A moment hierarchy for spins 3/2 on a truncated cube

All 24 sites have spin s = 3/2. H = Σ J Sᵢ·Sⱼ over 36 bonds:
J = 1 on the path 1–2–…–24, 1–3, 1–17, 2–11, 4–6, 5–20, 7–9, 8–24, 10–12, 13–15, 14–23, 16–18, 19–21, 22–24
It has 2.8×10¹⁴ states and 48 site symmetries. Enclose its ground-state energy E₀.

Bounds are rounded outwards (lower ones down, upper ones up). Gaps and percentages come from the printed bounds.

Luttinger–Tisza. The matrix J has det(x − J) = x⁵(x + 2)⁵(x + 1)³(x − 1)(x − 2)³(x − 3)(x² − x − 4)³. Its lowest eigenvalue is −2 (5-fold), so J + μ ⪰ 0 for μ = 2. Then H + ½Σ μSᵢ² is a sum of squares, and E₀ ≥ −½Σ μ s(s+1) = −½(24×2×3.75) ≥ −90.000. With s² instead, unentangled states have ⟨H⟩ ≥ −54.000.

Or split H into solvable pieces and their symmetry images, and add up the minima. S(A) sums the spins on the sites A:
  0.5 S(1,2,3)² ≥ 0.5×(1/2)×(3/2) = 0.375 [8 images]
  S₁·S₁₇ ≥ −(3/2)×(3/2 + 1) = −3.75 [12 images]
Subtract the squares' s(s+1) terms, 12×3.75 = 45. So E₀ ≥ 8×0.375 − 12×3.75 − 45 = −87. Luttinger–Tisza's optimum would make 0.5 S(1,2,3)² ≈ 0.00, below its minimum.

Matrix-product states of spin 0 keeping 10, 30, 100 and 300 multiplets (63 s) certify E₀ ≤ −64.270, −66.883, −68.140 and −68.505. From below, minimize ⟨H⟩ over moments that obey ⟨O†O⟩ ≥ 0 for O in a growing span of operators, and two commutator conditions that any ground state meets. Quadratics are Sᵢ·Sⱼ, Sᵢ×Sⱼ and the symmetric traceless tensors SᵢᵃSⱼᵇ (also with i = j). Gaps are relative to the best trial energy, −68.505:
  the identity and the 24 spins, which is Luttinger–Tisza with the best μ (11 moments, <0.1 s): E₀ ≥ −90.000, gap 31%
  + quadratics on the 36 bonds (100 moments, 0.1 s): E₀ ≥ −72.443, gap 5.7%
  + quadratics on 84 pairs within distance 2 (288 moments, 0.4 s): E₀ ≥ −71.653, gap 4.6%
  + quadratics on all 276 pairs (899 moments, 7 s): E₀ ≥ −71.422, gap 4.3%
  + ⟨[H, Sᵢ·Sⱼ×Sₖ]⟩ = 0 (899 moments, 5 s): E₀ ≥ −71.383, gap 4.2%
  + ⟨[O†, [H, O]]⟩ ≥ 0 (899 moments, 12 s): E₀ ≥ −70.971, gap 3.6%
  + Sᵢ(Sⱼ·Sₖ) and Sᵢ·Sⱼ×Sₖ on connected sites (1653 moments, 16 s): E₀ ≥ −69.921, gap 2.1%
So −2.9134 ≤ E₀/24 ≤ −2.8543. Entanglement gains at least −54 + 68.505 = 14.505, and the enclosure's width, 1.416, is 9.8% of that.

The quadratics gain 18.578 in reaching −71.422. That bound falls to −72.397 (5% of the gain lost) without Sᵢ·Sⱼ, falls to −83.644 (66% of the gain lost) without Sᵢ×Sⱼ and falls to −71.451 (under 1% of the gain lost) without the tensors.

Uncertified mean ⟨Sᵢ·Sⱼ⟩ in the last relaxation (trial state in brackets), for 228 of the 276 pairs:
  distance 1: −1.43 (−1.40) on 24 pairs like 1–2, −2.96 (−2.92) on 12 pairs like 1–17
  distance 2: 1.03 (0.99) on 48 pairs like 1–4
  distance 3: −0.71 (−1.02) on 24 pairs like 1–5, −0.23 (0.12) on 24 pairs like 1–6, −0.97 (−0.94) on 24 pairs like 1–15
  distance 4: 0.21 (−0.15) on 48 pairs like 1–7
  distance 5: −0.38 (0.33) on 12 pairs like 1–8
  distance 6: 0.37 (−0.33) on 12 pairs like 1–24
The pieces' gap of 27% arises as the trial state's unrounded correlations give 0.5 S(1,2,3)² ≈ 1.4 against 0.375 and S₁·S₁₇ ≈ −2.92 against −3.75.

With ⟨H⟩ at most the trial energy, quadratics and commutators certify that in any ground state ⟨Sᵢ·Sⱼ⟩, averaged over the 24 pairs like 1–2, is in [−1.6, −1.23], out of [−3.75, 2.25]. Likewise S(S+1) ≤ 23.3, so the total spin is at most 4.